Three strictly correlated electrons in a dot of 15 squares

In the continuous plane, the density ρ is constant on unit squares, listed with their lowest corners: A (1,0) 0.15, B (2,0) 0.35, C (3,0) 0.15, D (0,1) 0.35, E (2,1) 0.15, F (3,1) 0.3, G (0,2) 0.25, H (1,2) 0.15, J (2,2) 0.15, K (3,2) 0.05, L (4,2) 0.1, M (0,3) 0.25, P (1,3) 0.15, Q (2,3) 0.1, R (3,3) 0.35. Pairs at distance d repel with w = 1/d. V is the least mean repulsion of any plan, a joint distribution of the 3 positions with density ρ.

Bounds on V are rounded outwards (lower ones down, upper ones up). Gaps come from the printed numbers.

With ∫rρ = (6.4, 6.25) and ∫r²ρ = 35.600, the mean d² of a pair is at most (35.600 − 80.023/3) ≈ 8.926, which would need a fixed centre of mass. As w is falling and convex in d², V ≥ 1.004.

A plan on cell centres becomes a continuous one, with the same distances, when all particles slide together across their cells. This one gives V ≤ 1.111:
probability | cells | d² | repulsion, rounded
0.1 | AFM | 5, 10, 13 | 0.447 + 0.316 + 0.277 = 1.040
0.05 | AKM | 8, 10, 10 | 0.354 + 0.316 + 0.316 = 0.986
0.15 | BGR | 8, 10, 10 | 0.354 + 0.316 + 0.316 = 0.986
0.05 | BHL | 5, 8, 9 | 0.447 + 0.354 + 0.333 = 1.134
0.1 | BHR | 5, 10, 5 | 0.447 + 0.316 + 0.447 = 1.210
0.05 | BJM | 4, 13, 5 | 0.500 + 0.277 + 0.447 = 1.224
0.1 | CDJ | 10, 5, 5 | 0.316 + 0.447 + 0.447 = 1.210
0.05 | CDQ | 10, 10, 8 | 0.316 + 0.316 + 0.354 = 0.986
0.15 | DFP | 9, 5, 8 | 0.333 + 0.447 + 0.354 = 1.134
0.05 | DFQ | 9, 8, 5 | 0.333 + 0.354 + 0.447 = 1.134
0.1 | EGR | 5, 5, 10 | 0.447 + 0.447 + 0.316 = 1.210
0.05 | ELM | 5, 8, 17 | 0.447 + 0.354 + 0.243 = 1.044

For a lower bound, take any plan and round each coordinate up or down at random, independently and without bias, to a mesh of spacing h. That adds a variance of h²/6 on average, so if w″ ≤ κ the repulsion rises by at most κh²/6 for each pair and axis, or κh² in all. Lowering 1/d to (3c² − d²)/(2c³) for d < c makes κ = 2/c³. Whatever the plan, each cell's weight goes equally to its corners, giving node occupations m. So for any potential u on the nodes, the rounded plan costs at least the mesh bound, Σmu + min(repulsion − Σu), minimized over all their configurations. For h = 1 and c = 2.9, with an optimal u rounded:
y = 0, x = 1, 2, 3, 4: m = 0.0375, 0.125, 0.125, 0.0375; u = 0.142, 0.179, 0.155, 0.047
y = 1, x = 0, 1, 2, 3, 4: m = 0.0875, 0.125, 0.1625, 0.2375, 0.1125; u = 0.142, 0.276, 0.336, 0.295, 0.162
y = 2, x = 0, 1, 2, 3, 4, 5: m = 0.15, 0.1875, 0.1125, 0.1625, 0.1125, 0.025; u = 0.167, 0.332, 0.414, 0.343, 0.192, 0.025
y = 3, x = 0, 1, 2, 3, 4, 5: m = 0.125, 0.2, 0.1375, 0.1625, 0.125, 0.025; u = 0.142, 0.283, 0.343, 0.295, 0.155, 0
y = 4, x = 0, 1, 2, 3, 4: m = 0.0625, 0.1, 0.0625, 0.1125, 0.0875; u = 0.043, 0.149, 0.179, 0.155, 0.053
Rounded down, Σmu is 0.6901 and the minimum is 0.3086, with particles at (3, 0), (2, 3) and (2, 3).

Finer meshes, with upper bounds from sliding plans across cells of side h (the best of which stands for V in gap/V), give
h | nodes | c | mesh bound | κh², rounded up | V ≥ | V ≤ | gap/V | time
1 | 26 | 2.9 | 0.998 | 0.083 | 0.915 | 1.111 | 18% | 0.02 s
1/2 | 82 | 2.6 | 1.040 | 0.029 | 1.011 | 1.077 | 6.2% | 0.09 s
1/3 | 168 | 2.5 | 1.049 | 0.015 | 1.034 | 1.070 | 3.4% | 0.5 s
1/4 | 284 | 2.5 | 1.0504 | 0.0080 | 1.0424 | 1.0680 | 2.4% | 2 s

Averages over the finest plan (uncertified):
one electron in | the others' centre | nearest neighbour
A, around (1.5, 0.5) | (2.3, 2.7) | 2.5
B, around (2.5, 0.5) | (2.1, 2.9) | 2.6
C, around (3.5, 0.5) | (1.5, 2.6) | 2.6
D, around (0.5, 1.5) | (2.8, 2.3) | 2.5
E, around (2.5, 1.5) | (2.0, 2.8) | 2.5
F, around (3.5, 1.5) | (1.2, 2.3) | 2.5
G, around (0.5, 2.5) | (3.0, 2.0) | 2.7
H, around (1.5, 2.5) | (2.8, 1.7) | 2.4
J, around (2.5, 2.5) | (1.6, 1.5) | 2.4
K, around (3.5, 2.5) | (1.3, 1.8) | 2.6
L, around (4.5, 2.5) | (1.5, 2.0) | 2.8
M, around (0.5, 3.5) | (2.7, 1.5) | 2.7
P, around (1.5, 3.5) | (2.2, 1.3) | 2.6
Q, around (2.5, 3.5) | (2.0, 1.3) | 2.6
R, around (3.5, 3.5) | (1.7, 1.6) | 2.7